Stretching zero-point energy of chloro(dichloromethyl)silane

Consider the 7 bonds of chloro(dichloromethyl)silane (SMILES Cl[SiH2]C(Cl)Cl), with the dihedral H–C–Si–Cl near 60°, leaving out all other motion: 1 is Si–Cl (2.075 Å, a = 1.5 Å⁻¹); 2 is C–Si (1.908 Å, a = 1.49 Å⁻¹); 3 is C–Cl (1.809 Å, a = 1.7 Å⁻¹); 4 is C–Cl (1.795 Å, a = 1.71 Å⁻¹); 5 is Si–H (1.481 Å, a = 1.47 Å⁻¹); 6 is Si–H (1.484 Å, a = 1.47 Å⁻¹); 7 is C–H (1.097 Å, a = 1.97 Å⁻¹). With Δrᵢ a bond's extension and aᵢ its Morse parameter, let xᵢ = aᵢΔrᵢ ∈ ℝ, pᵢ = −i∂/∂xᵢ and yᵢ = 1 − exp(−xᵢ). Wilson's kinetic matrix and B3LYP/def2-SVP force constants, rounded and without couplings under 0.4%, give symmetric matrices g and f. In cm⁻¹, H = p·gp + y·fy, with

p·gp = 2.44p₁² + 4.46p₂² + 5.45p₃² + 5.52p₄² + 37.4(p₅² + p₆²) + 70.4p₇² − 0.9(p₁p₂ + p₁p₅) − 0.85p₁p₆ − 2p₂p₃ − 2.6p₂p₄ − 0.83p₂p₅ − 0.82p₂p₆ − 3.3p₂p₇ − 3.1p₃p₄ − 2.7p₃p₇ − 2.8p₄p₇ − 0.99p₅p₆,
y·fy = 32600y₁² + 31200y₂² + 25300y₃² + 26500y₄² + 34900y₅² + 34400y₆² + 35000y₇² + 1700y₁y₂ + 740y₁y₃ + 550y₁y₄ + 780y₁y₅ + 820y₁y₆ + 2100y₂y₃ + 2200y₂y₄ + 310y₂y₅ + 400y₂y₆ + 630y₂y₇ + 7900y₃y₄ + 660y₃y₇ + 810y₄y₇ + 460y₅y₆.

Bound its lowest eigenvalue E. All claims are about this model, not about experiment.

Bounds, including any figure marked "at least", are rounded outwards (lower ones down, upper ones up); within lower bounds, ε and d·η/2 are rounded up, and the bonds' energies down. The percentages below come from the printed numbers.

Uncoupled, each bond would be a Morse oscillator with energy √(gᵢᵢfᵢᵢ) − gᵢᵢ/4, in all 281.425 + 371.916 + 369.966 + 381.086 + 1133.130 + 1124.916 + 1552.113 = 5214.552. Since |2gᵢⱼpᵢpⱼ| ≤ ε(gᵢᵢpᵢ² + gⱼⱼpⱼ²) for ε = |gᵢⱼ|/√(gᵢᵢgⱼⱼ), and likewise for f, paying for the cross terms leaves the shares (0.77, 0.238, 0.445, 0.382, 0.905, 0.909, 0.765) of the gᵢᵢ and (0.925, 0.874, 0.784, 0.784, 0.976, 0.973, 0.964) of the fᵢᵢ. So E ≥ 237.55 + 169.86 + 218.72 + 208.77 + 1065.27 + 1058.22 + 1334.53 = 4292.92, and with one quantum in bond 2 the next level is at least 4631.07.

Completing a square with any vector field F(x) gives p·gp ≥ div F − F·g⁻¹F. Take F = N(y − η) for a matrix N with diagonal d, so that div F = Σdᵢ(1 − yᵢ), and put η = f⁻¹d/2. What remains is a quadratic form, and

E ≥ tr N − d·η/2 whenever f − Nᵀg⁻¹N ⪰ 0.

For N = diag(235.9, 203.7, 252.2, 249.2, 1111.8, 1105.2, 1453.9) that matrix has the pivots 9140, 19400, 10500, 11300, 1460, 1190, 0.470, and E ≥ 4611.9 − 34.17. The choice N = √(gf) makes the matrix vanish. Its trace is half the sum of the harmonic frequencies 531.5, 583.1, 779.5, 833.6, 2265.2, 2287.7, 3139.4, which before their rounding is at least 5210.03. It has d = (280.08, 361.14, 356.96, 366.57, 1142.29, 1134.08, 1568.90) and η = (0.00366, 0.00489, 0.00565, 0.00549, 0.0162, 0.0163, 0.0223), whose unrounded values give d·η/2 ≤ 39.37.

From above, take the product of exp(−bᵢ(1 − mᵢ)xᵢ + bᵢyᵢ), with b = (115.6, 83.64, 68.13, 69.29, 30.55, 30.33, 22.3) and means ⟨y⟩ = m = (0.00368, 0.00507, 0.00589, 0.00575, 0.0162, 0.0163, 0.0223). Its energy is 2588.20 (kinetic) + 2587.81 (variances) + 39.69 (m·fm). Ritz's method multiplies it by polynomials in y. Each distance below is to the best opposite bound, 5170.66 or 5170.81, relative to the anharmonic correction 39.37.

method | bound | distance | time
N diagonal | ≥ 4577.73 | 1510% | 30 ms
N on bonds that meet (31 entries) | ≥ 5168.8 | 5.1% | 50 ms
N full (49 entries) | ≥ 5170.66 | 0.38% | 30 ms
degree 0 (1 function) | ≤ 5215.7 | 114% | 50 ms
degree 2 (36 functions) | ≤ 5174.0 | 8.5% | 50 ms
degree 4 (330 functions) | ≤ 5171.06 | 1.0% | 70 ms
degree 6 (1716 functions) | ≤ 5170.83 | 0.43% | 100 ms
degree 8 (6435 functions) | ≤ 5170.81 | 0.38% | 400 ms

Temple's inequality cannot start, since 4631.07 is 540 below the trial energy. So 5170.66 ≤ E ≤ 5170.81 for chloro(dichloromethyl)silane, and the uncoupled value is too high by at least 43.

Forcing some entries of N to zero, and maximizing its trace again, shows what the 5 kinds of pair with the largest |NᵢⱼNⱼᵢ| are worth; the loss is the fall in the lower bound. Couplings are relative to the geometric mean of the diagonal, and the correlation of the y's is the Ritz state's.

pairs | bonds | in g | in f | correlation | loss
(2,4) | C–Si, C–Cl | −0.262 | 0.038 | −0.159 | 95
(2,3) | C–Si, C–Cl | −0.203 | 0.037 | −0.129 | 74
(3,4) | C–Cl, C–Cl | −0.283 | 0.153 | −0.228 | 58
(2,7) | C–Si, C–H | −0.093 | 0.010 | −0.041 | 57
(1,2) | Si–Cl, C–Si | −0.136 | 0.027 | −0.083 | 33

For other masses, recalculate the full N, and the Ritz value at degree 8 with b and m adapted to the new g. A deuteron on bond 5 makes g₅₅ = 19.34 and 4853.76 ≤ E ≤ 4853.90. A deuteron on bond 6 makes g₆₆ = 19.34 and 4856.09 ≤ E ≤ 4856.23. A deuteron on bond 7 makes g₇₇ = 37.97 and 4758.13 ≤ E ≤ 4758.28. In this model deuterium therefore prefers bond 7 (C–H), by at least 95 cm⁻¹.

Gaps and ratios use the printed bounds unless stated. Intermediate decimals and uncertified values are each rounded from full precision. The final lower bound is that of the full N, kept to eight decimals.